11 to 80 fermions held together by a power-law potential

N identical fermions move in the three-dimensional continuum at zero total momentum, with H = Σpᵢ²/2m + Σv(rᵢⱼ) over all pairs and v(r) = r^(3/2). Units are ħ = m = 1. They have four spin states. Bound the bottom E of the spectrum when these hold 3 + 3 + 3 + 2, 5 + 5 + 4 + 4, 6 + 6 + 5 + 5 or 20 + 20 + 20 + 20 particles.

Bounds are rounded outwards (lower ones down, upper ones up), with each boson energy in the summary rounded up. Gaps come from the printed numbers.

Pairs. At zero total momentum H is the sum over pairs of ap² + v with a = 2/N (Hall–Post), so an even pair is above that operator's lowest even level, and an odd pair above its lowest odd one. Even pairs outnumber odd ones by at most Σ(column − row) over the Young diagram whose columns are the spin populations.
Stars. H is also half the sum, over each choice of a central particle, of the others moving independently around it in ap² + v with a = 1/(N − 1) (Lévy-Leblond). They must fill its levels by Pauli's rule. Let Fₙ be the sum of the lowest n states; labels such as 1p count the levels within a partial wave. A spin state with n particles then contributes [(N − n)Fₙ + nFₙ₋₁]/2.
Upper bounds come from determinants of oscillator orbitals, the lowest being exp(−r²/2s), filled in the order x, y, z, xx, xy, xz, yy, …. With Q quanta, their internal kinetic energy is (Q + (3/2)(N − 1))/2s, and their potential energy is a sum of Talmi integrals Iₖ, the means of v in the densities r²ᵏ exp(−r²/2s). As v is concave in r², any tangent α + λr² lies above it, and that solvable problem bounds E from the same side (envelope theory).

N = 3 + 3 + 3 + 2. At a = 2/11 the even and odd levels are at least 1.304 and 2.047. The diagram gives 5, so at least 25 of the 55 pairs are odd, and E ≥ 30 × 1.304 + 25 × 2.047 ≥ 90.2. At a = 1/10 the lowest states are at or above 1.009 (1s) and 1.584 (1p ×3), so E ≥ 12 F₃ + 9 F₂ + F₁ = 12 × 4.177 + 9 × 2.593 + 1 × 1.009 ≥ 74.4. The determinant has Q = 7 and ⟨H⟩ = 11/s + (51/2)I₀ + (41/2)I₁ + 9I₂. At s = 0.256, I₀, I₁, … ≈ 0.7738, 1.161, 1.509, so ⟨H⟩ ≈ 43.0 + 57.1 and E ≤ 100.1. The tangent at r = 1.05 has α ≈ 0.2690 and λ ≈ 0.7319, so E ≤ 55α + 22√(22λ) ≤ 103.1.

N = 5 + 5 + 4 + 4. At a = 1/9 the even and odd levels are at least 1.056 and 1.657. The diagram gives −7, so at least 80 of the 153 pairs are odd, and E ≥ 73 × 1.056 + 80 × 1.657 ≥ 209.6. At a = 1/17 the lowest states are at or above 0.804 (1s), 1.262 (1p ×3) and 1.658 (2s), so E ≥ 13 F₅ + 19 F₄ + 4 F₃ = 13 × 6.248 + 19 × 4.590 + 4 × 3.328 ≥ 181.7. The determinant has Q = 16 and ⟨H⟩ = 20.75/s + (3473/64)I₀ + (1073/16)I₁ + (631/32)I₂ + (165/16)I₃ + (105/64)I₄. At s = 0.196, I₀, I₁, … ≈ 0.6334, 0.9500, 1.235, 1.500, 1.750, so ⟨H⟩ ≈ 105.9 + 140.8 and E ≤ 246.7. The tangent at r = 0.966 has α ≈ 0.2374 and λ ≈ 0.7631, so E ≤ 153α + 41.5√(36λ) ≤ 253.9.

N = 6 + 6 + 5 + 5. At a = 1/11 the even and odd levels are at least 0.969 and 1.521. The diagram gives −19, so at least 125 of the 231 pairs are odd, and E ≥ 106 × 0.969 + 125 × 1.521 ≥ 292.8. At a = 1/21 the lowest states are at or above 0.734 (1s), 1.152 (1p ×3), 1.514 (2s) and 1.547 (1d ×5), so E ≥ 16 F₆ + 23 F₅ + 5 F₄ = 16 × 7.251 + 23 × 5.704 + 5 × 4.190 ≥ 268.1. The determinant has Q = 24 and ⟨H⟩ = 27.75/s + (2343/32)I₀ + (781/8)I₁ + (437/16)I₂ + (157/8)I₃ + (423/32)I₄. At s = 0.177, I₀, I₁, … ≈ 0.5867, 0.8801, 1.144, 1.389, 1.621, so ⟨H⟩ ≈ 156.8 + 208.8 and E ≤ 365.6. The tangent at r = 0.954 has α ≈ 0.2329 and λ ≈ 0.7679, so E ≤ 231α + 55.5√(44λ) ≤ 376.5.

N = 20 + 20 + 20 + 20. At a = 1/40 the even and odd levels are at least 0.5572 and 0.8747. The diagram gives −640, so at least 1900 of the 3160 pairs are odd, and E ≥ 1260 × 0.5572 + 1900 × 0.8747 ≥ 2364. At a = 1/79 the lowest states are at or above 0.4162 (1s), 0.6534 (1p ×3), 0.8586 (2s), 0.8769 (1d ×5), 1.0708 (2p ×3) and 1.0914 (1f ×7), so E ≥ 120 F₂₀ + 40 F₁₉ = 120 × 18.4717 + 40 × 17.3803 ≥ 2911. The determinant has Q = 180 and ⟨H⟩ ≈ 149.25/s + 13720 s^(3/4). At s = 0.089, ⟨H⟩ ≈ 1677 + 2236 and E ≤ 3913. The tangent at r = 0.809 has α ≈ 0.1819 and λ ≈ 0.8338, so E ≤ 3160α + 298.5√(160λ) ≤ 4023.

Summary. The first bound puts every pair in the even level. The gap is between the best lower bound and the upper one, relative to the trial state's kinetic energy.
N | no Pauli rule | parity | stars | upper bound | gap
3 + 3 + 3 + 2 | 71.7 | 90.2 | 74.4 | 100.1 | 23% (parity)
5 + 5 + 4 + 4 | 161.5 | 209.6 | 181.7 | 246.7 | 35% (parity)
6 + 6 + 5 + 5 | 223.8 | 292.8 | 268.1 | 365.6 | 46% (parity)
20 + 20 + 20 + 20 | 1760 | 2364 | 2911 | 3913 | 60% (stars)
Subtracting the energy of a Gaussian state of as many bosons proves that antisymmetry costs at least 90.2 − 71.8 = 18.4 for N = 11, 209.6 − 161.8 = 47.8 for N = 18, 292.8 − 224.1 = 68.7 for N = 22 and 2911 − 1763 = 1148 for N = 80.